At which order in the interaction does each density-matrix bound fail? PSeP, (10e, 9o)

The model geometry is linear, with these bond lengths in Å: each P–Se 2.03. H is the Coulomb Hamiltonian of 10 electrons in the 9 active orbitals of a ¹Ag CASSCF/cc-pVDZ solution, with 27 inner orbitals (10 ag, 1 b₁g, 2 b₂g, 2 b₃g, 6 b₁u, 3 b₂u, 3 b₃u) kept full. The orbitals listed are the canonical Hartree–Fock orbitals of this H. This finite model is defined by its integrals in double precision, and its lower bounds say nothing about the continuum.

Orbitals (D2h labels; main atomic weights):
1 (b₁u): σ(P–Se); P 3p 50%, Se 4p 44%
2 (b₂u), 3 (b₃u): π(P–Se); Se 4p 69%, P 3p 30%
4 (b₂g), 5 (b₃g): nonbonding π; P 3p 98%
6 (b₂u), 7 (b₃u): π*(P–Se); P 3p 69%, Se 4p 31%
8 (ag): σ*(P–Se); P 3p 65%, Se 4s 22%, non-valence 11%
9 (b₁u): σ*(P–Se); P 3p 47%, Se 4p 35%

The determinant Φ with occupations |222220000⟩ lies at −3081.1453 hartree. E is H's lowest singlet eigenvalue, in millihartree (mEh) from there, and −E will be called the correlation energy. Now let F be Φ's Fock operator and H(λ) = F + λ(H − F), with integrals again in double precision. E(λ) is its lowest singlet eigenvalue minus ⟨Φ|H(λ)|Φ⟩. How do the lower bounds on E(λ)/λ² depend on λ?

Energy bounds are rounded outwards (lower ones down, upper ones up). The gaps and percentages that follow come from the printed numbers.

⟨H⟩ is linear in the one- and two-electron density matrices (the moments), so its minimum under conditions that every state obeys is a lower bound, here certified in interval arithmetic. The minimizing moments are called the optimum. With annihilators a, occupations n = a†a and their total N, ⟨B†B⟩ ≥ 0 for any linear combination B of monomials aa (D), a†a† (Q) or a†a (G). For aaa (T1) or a†aa (T2), the three-electron terms cancel in ⟨B†B + BB†⟩ ≥ 0. The moments are spin-invariant, and obey the sum rules ⟨X(N − 10)⟩ = ⟨XS_z⟩ = 0 for X = 1 or a†a.

The orbital energies are −517, −471, −471, −284, −284, 7, 7, 99, 465 mEh. As λ → 0, E/λ² tends to the MP2 energy. In it, moving electrons i,j → a,b gives −c(x² + y² − xy)/Δ, with the repulsion integrals x = (i,a|j,b) and y = (i,b|j,a), the rise Δ in orbital energies, and c = 1, 2 or 4 orderings of the indices. The largest terms are:
4,5 → 6,7: (4,6|5,7) = 8 and (4,7|5,6) = 81, so −4×(8² + 81² − 8×81)/582 = −41.1
1,4 → 7,8: (1,7|4,8) = 4 and (1,8|4,7) = 66, so −4×(4² + 66² − 4×66)/907 = −18.1
1,5 → 6,8: (1,6|5,8) = 4 and (1,8|5,6) = 66, so −4×(4² + 66² − 4×66)/907 = −18.1
4,4 → 7,7: (4,7|4,7) = 97, so −97²/582 = −16.2
5,5 → 6,6: (5,6|5,6) = 97, so −97²/582 = −16.2
2,3 → 6,7: (2,6|3,7) = 42 and (2,7|3,6) = 7, so −4×(42² + 7² − 42×7)/956 = −6.4
1,2 → 6,9: (1,6|2,9) = −4 and (1,9|2,6) = −44, so −4×(4² + 44² − 4×44)/1460 = −4.9
From unrounded integrals, all terms add up to −140.93 (uncertified).

Bounds on E/λ², from above by the numerically exact full-CI state Ψ, with each gap as a share of that correlation energy. Pauli caps each spin orbital at one electron, and – was not solved. At λ = 2, the lowest state is no longer one that resembles Φ.
λ | weight of Φ | upper | D+Pauli | DQ | DG | DQG | DQG+T1 | DQG+T1+T2
1/32 | 0.99981 | −140.158 | −61844 (44024%) | −658 (369%) | −158.64 (13%) | −146.34 (4.4%) | −142.145 (1.4%) | –
1/16 | 0.99926 | −139.43 | −31689 (22628%) | −664 (376%) | −158.21 (13%) | −145.74 (4.5%) | −141.51 (1.5%) | –
1/8 | 0.9971 | −138.1229 | −16562 (11891%) | −678 (391%) | −157.54 (14%) | −144.78 (4.8%) | −140.44 (1.7%) | −138.1341 (0.0081%)
1/4 | 0.9888 | −136.0072 | −8956 (6485%) | −713 (424%) | −156.9 (15%) | −143.68 (5.6%) | −139.11 (2.3%) | −136.0646 (0.042%)
1/2 | 0.9564 | −133.628 | −5136 (3744%) | −812 (508%) | −157.6 (18%) | −144.17 (7.9%) | −138.99 (4.0%) | −133.922 (0.22%)
1 | 0.802 | −136.630 | −3255 (2282%) | −1069 (682%) | −169.6 (24%) | −155.27 (14%) | −147.89 (8.2%) | −138.522 (1.4%)
2 | 0.000 | −222.27 | −2112 (850%) | −1010 (354%) | −272.1 (22%) | −253.7 (14%) | −244.1 (9.8%) | −232.57 (4.6%)
−1/2 | 0.9355 | −160.950 | −9546 (5831%) | −651 (304%) | −181.8 (13%) | −173.79 (8.0%) | −168.02 (4.4%) | −161.550 (0.37%)
−1 | 0.661 | −196.02 | −5590 (2752%) | −1381 (605%) | −231.5 (18%) | −226.7 (16%) | −217.1 (11%) | −199.70 (1.9%)
seconds at λ = 1 | – | – | 0.1 | 0.2 | 0.3 | 0.3 | 0.9 | 3.9

If a gap in E goes as λᵖ, then doubling λ multiplies the gap in E/λ² by 2ᵖ⁻².
conditions | λ | p
D+Pauli | 1/32 to 1/16 | 2 + log₂(31549.57/61703.842) = 1.0
DQ | 1/32 to 1/16 | 2 + log₂(524.57/517.842) = 2.0
DG | 1/32 to 1/16 | 2 + log₂(18.78/18.482) = 2.0
DQG | 1/32 to 1/16 | 2 + log₂(6.31/6.182) = 2.0
DQG+T1 | 1/32 to 1/16 | 2 + log₂(2.08/1.987) = 2.1
DQG+T1+T2 | 1/8 to 1/4 | 2 + log₂(0.0574/0.0112) = 4.4
To judge by these couplings: D+Pauli fails already at first order; DQ, DG, DQG and DQG+T1 get the second-order (MP2) term wrong; DQG+T1+T2 has an error that falls much faster than λ².

An eigenvalue is the least value of a condition's mean square over B with coefficients of norm 1. These are uncertified, like the moments below (– if above −10⁻⁵).
λ | 1/8 | 1/4 | 1/2 | 1 | 2 | −1/2 | −1
G at the DQ optimum | −0.079 | −0.30 | −0.94 | −1.7 | −2.3 | −0.61 | −2.9
T1 at the DQG optimum | −0.00009 | −0.00041 | −0.0023 | −0.010 | −0.12 | −0.0014 | −0.0085
T2 at the DQG optimum | −0.00013 | −0.00061 | −0.0029 | −0.022 | −0.16 | −0.0036 | −0.048

At λ = 1/4, the DQ optimum violates G, for example on orbitals 4, 5 [nonbonding π] and 6, 7 [π*(P–Se)]. Take B₁ = a†₆↑a₅↑, B₂ = a†₄↑a₇↑ and B₃ = a†₅↓a₆↓.
rounded mean of | Ψ | DQ
B₁†B₁ = n₅↑(1−n₆↑) = n₅↑ − n₅↑n₆↑ | 0.995 | 0.982
B₂†B₂ = (1−n₄↑)n₇↑ = n₇↑ − n₄↑n₇↑ | 0.004 | 0.017
B₃†B₃ = (1−n₅↓)n₆↓ = n₆↓ − n₅↓n₆↓ | 0.004 | 0.017
B₁†B₂ = a†₅↑a₆↑a†₄↑a₇↑ = −a†₄↑a†₅↑a₇↑a₆↑ | −0.028 | −0.129
B₁†B₃ = a†₅↑a₆↑a†₅↓a₆↓ = a†₅↑a†₅↓a₆↓a₆↑ | −0.042 | −0.132
B₂†B₃ = a†₇↑a₄↑a†₅↓a₆↓ = −a†₅↓a†₇↑a₆↓a₄↑ | 0.003 | 0.000
For B = B₁ + 3B₂ + 3B₃, the last column gives ⟨B†B⟩ = 0.982 + 9×0.017 + 9×0.017 − 6×0.129 − 6×0.132 + 18×0.000 = −0.278, against 0.701 in Ψ.

At λ = 1/4, the DQG optimum violates T1, for example on orbitals 1 [σ(P–Se)] and 8, 9 [σ*(P–Se)]. Take B₁ = a₉↓a₉↑a₈↑ and B₂ = a₈↑a₁↓a₁↑ (braces are anticommutators).
rounded mean of | Ψ | DQG
{B₁†, B₁} = n₈↑n₉↑n₉↓ + (1−n₈↑)(1−n₉↑)(1−n₉↓) = 1 − n₈↑ − n₉↑ − n₉↓ + n₈↑n₉↑ + n₈↑n₉↓ + n₉↑n₉↓ | 0.99809 | 0.99837
{B₂†, B₂} = n₁↑n₁↓n₈↑ + (1−n₁↑)(1−n₁↓)(1−n₈↑) | 0.00015 | −0.00002
{B₁†, B₂} = [n₈↑ + (1−n₈↑)]a†₉↑a†₉↓a₁↓a₁↑ = a†₉↑a†₉↓a₁↓a₁↑ | −0.00819 | −0.01093
The last column's −0.00002 for B₂ is already impossible, and the cross term makes it worse. For B = B₁ + 55B₂, ⟨B†B + BB†⟩ = 0.99837 − 3025×0.00002 − 110×0.01093 = −0.26443, against 0.55094 in Ψ.

At λ = 1/4, the DQG optimum violates T2, for example on orbitals 1 [σ(P–Se)] and 8, 9 [σ*(P–Se)]. Take B₁ = a†₈↓a₉↑a₁↑ and B₂ = a†₉↓a₈↑a₁↑.
rounded mean of | Ψ | DQG
{B₁†, B₁} = n₁↑(1−n₈↓)n₉↑ + (1−n₁↑)n₈↓(1−n₉↑) = n₈↓ − n₁↑n₈↓ + n₁↑n₉↑ − n₈↓n₉↑ | 0.00023 | 0.00033
{B₂†, B₂} = n₁↑n₈↑(1−n₉↓) + (1−n₁↑)(1−n₈↑)n₉↓ | 0.00014 | −0.00002
{B₁†, B₂} = −[n₁↑ + (1−n₁↑)]a†₉↑a†₉↓a₈↓a₈↑ = −a†₉↑a†₉↓a₈↓a₈↑ | −0.00015 | −0.00034
The last column's −0.00002 for B₂ is already impossible, and the cross term makes it worse. For B = B₁ + B₂, ⟨B†B + BB†⟩ = 0.00033 − 0.00002 − 2×0.00034 = −0.00037, against 0.00007 in Ψ.

At λ = 2, the DQ optimum violates G, for example on orbitals 2, 3 [π(P–Se)] and 4, 5 [nonbonding π]. Take B₁ = a†₃↑a₂↓ and B₂ = a†₄↑a₅↓.
rounded mean of | Ψ | DQ
B₁†B₁ = n₂↓(1−n₃↑) = n₂↓ − n₂↓n₃↑ | 0.071 | 0.183
B₂†B₂ = (1−n₄↑)n₅↓ = n₅↓ − n₄↑n₅↓ | 0.219 | 0.146
B₁†B₂ = a†₂↓a₃↑a†₄↑a₅↓ = a†₂↓a†₄↑a₅↓a₃↑ | 0.040 | 0.519
In the last column the cross term's size exceeds the Cauchy–Schwarz limit √(0.183×0.146) = 0.163. For B = B₁ − B₂, ⟨B†B⟩ = 0.183 + 0.146 − 2×0.519 = −0.709, against 0.210 in Ψ.

At λ = −1, the DG optimum violates Q, for example on orbitals 2, 3 [π(P–Se)] and 4, 5 [nonbonding π]. Take B₁ = a†₂↑a†₅↓ and B₂ = a†₃↓a†₄↑.
rounded mean of | Ψ | DG
B₁†B₁ = (1−n₂↑)(1−n₅↓) = 1 − n₂↑ − n₅↓ + n₂↑n₅↓ | 0.004 | −0.001
B₂†B₂ = (1−n₃↓)(1−n₄↑) = 1 − n₃↓ − n₄↑ + n₃↓n₄↑ | 0.004 | −0.001
B₁†B₂ = a₅↓a₂↑a†₃↓a†₄↑ = a†₃↓a†₄↑a₅↓a₂↑ | 0.000 | 0.004
The last column's −0.001 for B₁ is already impossible, and the cross term makes it worse. For B = B₁ − B₂, ⟨B†B⟩ = −0.001 − 0.001 − 2×0.004 = −0.010, against 0.008 in Ψ.

The DQ gap is 28 times the DG gap with repulsion (λ = 1), and 33 times it with attraction (λ = −1).